Is there a complete gap above band 6 of a hexagonal lattice with plane group p31m?

An atom in the infinite continuum has H = −∇² + V with

V = −[cos x + cos y + cos(x − y)] + [sin(2x − y) − sin(x − 2y) − sin(x + y)] − 0.6 [cos 3x + cos 3y + cos(3x − 3y)].

The coordinates are the phases bᵢ·r of the cell's reciprocal basis, so ∇² = ∂x² + ∂x∂y + ∂y², with energies in units of ħ²b₁²/2m. Reciprocal vectors G = (h, j) have integer entries, and |G|² = h² + hj + j². Bound Δ = min E₇(k) − max E₆(k), over the whole Brillouin zone of the primitive cell.

Bounds are rounded outwards (lower ones down, upper ones up), and squared distances are rounded up. Percentages and bounds on Δ come from the printed numbers, unless marked “before rounding” or “by slope”.

Term by term V ≥ −(1×3 + 1×3 + 0.6×3) = −7.8, and subdividing the cell proves V ≥ v = −4.81. Treated as separate oscillators (uncertified), the wells give Δ ≈ 0.43.

well at (in units of π) | per primitive cell | V | curvatures κ | quanta √(2κ) | lowest level
(0, 0) | 1 | −4.80 | 9.60, 9.60 | 4.38, 4.38 | −0.42
(0, 0.63) | 3 | −4.50 | 10.6, 12.9 | 4.60, 5.08 | 0.34
(2/3, 4/3) | 2 | −0.30 | 7.35, 7.35 | 3.83, 3.83 | 3.53

Symmetry and time reversal leave 1/12 of the zone, a triangle with corners Γ = (0, 0), M = (1/2, 0) and K = (1/3, 1/3), where |k|² ≤ 1/3. Plane waves up to a cutoff give upper bounds. On the rest H(k) ≥ d(G) = (|G| − |k|max)² − 4.81. If every d exceeds 2, subtracting Σ V|G⟩⟨G|V/(d − 2) over them (Schur) gives a lower matrix, whose levels below 2 are lower bounds at every k. Where a coarse search puts the edges, the two matrices give:

G² up to | waves | least d | E₆ at M | E₇ at M
3 | 13 | (√4 − 0.577)² − 4.81 ≈ −2.8 | ≤ 1.951, no lower bound | ≤ 2.111, no lower bound
4 | 19 | (√7 − 0.577)² − 4.81 ≈ −0.5 | ≤ 1.614, no lower bound | ≤ 1.910, no lower bound
13 | 55 | (√16 − 0.577)² − 4.81 ≈ 6.9 | [1.290, 1.334] | [1.678, 1.717]
27 | 97 | (√28 − 0.577)² − 4.81 ≈ 17.4 | [1.3119, 1.3134] | [1.6981, 1.6993]
49 | 187 | (√52 − 0.577)² − 4.81 ≈ 39.2 | [1.312347, 1.312353] | [1.698456, 1.698460]

With 187 waves, the symmetry points and corners show that Δ ≤ 1.699 − 1.312 = 0.387:

k | levels for V = 0 | lower bands, roughly | E₆ | E₇
Γ | 0, 1 (×6) | −1.72, −0.74, −0.74, −0.23, 1.18 | [1.182, 1.183] | [1.803, 1.804]
M | 1/4 (×2), 3/4 (×2), 7/4 (×4) | −1.72, −0.78, −0.75, −0.17, 1.16 | [1.312, 1.313] | [1.698, 1.699]
K | 1/3 (×3), 4/3 (×3), 7/3 (×6) | −1.71, −0.77, −0.77, −0.17, 1.22 | [1.217, 1.218] | [1.860, 1.861]

In between, use that H(k) − |k|² is affine in k. Cut the domain into six cells and freeze the six lowest states of each centre. Their top Ritz value is at least E₆ and convex in k, so the corners prove E₆ ≤ 1.358:

corners | top Ritz value there
Γ, (1/4, 0), (1/6, 1/6) | 1.237, 1.261, 1.288
(1/6, 1/6), (1/3, 1/12), K | 1.314, 1.307, 1.324
(1/4, 0), (1/3, 1/12), (1/6, 1/6) | 1.261, 1.307, 1.264
(1/4, 0), (3/8, 0), (1/3, 1/12) | 1.265, 1.298, 1.300
(1/3, 1/12), M, K | 1.323, 1.358, 1.288
(3/8, 0), M, (1/3, 1/12) | 1.300, 1.341, 1.298

For E₇, cut the domain afresh, and in each cell add to the lower matrix a large multiple of the projector on the centre's six lowest states. That has rank six, so the least eigenvalue μ is still at most E₇. For any point c, μ − |k − c|² is concave in k, so its least value at the corners bounds the whole cell. With rounded entries this gives E₇ ≥ 1.666:

corners | μ there | c | squared distance to c | least difference
Γ, (1/4, 0), (1/6, 1/6) | 1.755, 1.837, 1.797 | (0.04, 0.04) | 0.005, 0.038, 0.049 | 1.748
(1/6, 1/6), (1/3, 1/12), K | 1.774, 1.729, 1.786 | (0.33, 0.09) | 0.021, 0.001, 0.061 | 1.725
(1/4, 0), (1/3, 1/12), (1/6, 1/6) | 1.834, 1.730, 1.820 | (1/3, 1/12) | 0.021, 0, 0.021 | 1.730
(1/4, 0), M, (1/3, 1/12) | 1.818, 1.666, 1.739 | M | 0.063, 0, 0.021 | 1.666
(1/3, 1/12), (5/12, 1/6), K | 1.700, 1.747, 1.832 | (1/3, 1/12) | 0, 0.021, 0.063 | 1.700
(1/3, 1/12), M, (5/12, 1/6) | 1.729, 1.681, 1.736 | M | 0.021, 0, 0.021 | 1.681

Conversely, E₆ ≥ 1.312347 at M and E₇ ≤ 1.698460 there too, so Δ ≤ 0.386113. The slack is the distance to that, as a share of its size. Now bisect the worst cell repeatedly, each half keeping its parent's bound if that is better. Here the corner values and distances aren't rounded. For comparison, the last column uses only that √(E + 4.81) has slope at most 1 in k, with at least as many cells.

cells | max E₆ ≤ | min E₇ ≥ | Δ ≥ | slack | time | Δ ≥, by slope
1 + 1 | 1.480 | 1.584 | 0.104 | 73% | 67 ms | −2.993
6 + 6 | 1.358 | 1.666 | 0.308 | 20% | 0.5 s | −1.200
24 + 24 | 1.31324 | 1.69839 | 0.38515 | 0.25% | 1.8 s | −0.297
100 + 24 | 1.312353 | 1.698396 | 0.386043 | 0.018% | 3.2 s | 0.105

So 0.386043 ≤ Δ ≤ 0.386113, and the gap is complete. Before rounding, the cutoff's uncertainty in the two levels behind the upper bound makes up 12% of this interval. Discarding the cells whose bounds rule them out puts the maximum within 0.019 of M and the minimum within 0.0091 of M, up to symmetry. The oscillator estimate is about 1.1 times the gap.

The same proof at other depths gives:

V scaled by | max E₆ | min E₇ | Δ
0.25 | [1.707, 1.708] | [1.240, 1.241] | [−0.468, −0.466]
0.5 | [1.648, 1.650] | [1.458, 1.459] | [−0.192, −0.189]
0.75 | [1.583, 1.584] | [1.631, 1.632] | [0.047, 0.049]
1 | [1.312347, 1.312353] | [1.698396, 1.698460] | [0.386043, 0.386113]

The gap opens between 0.5 and 0.75 times this depth.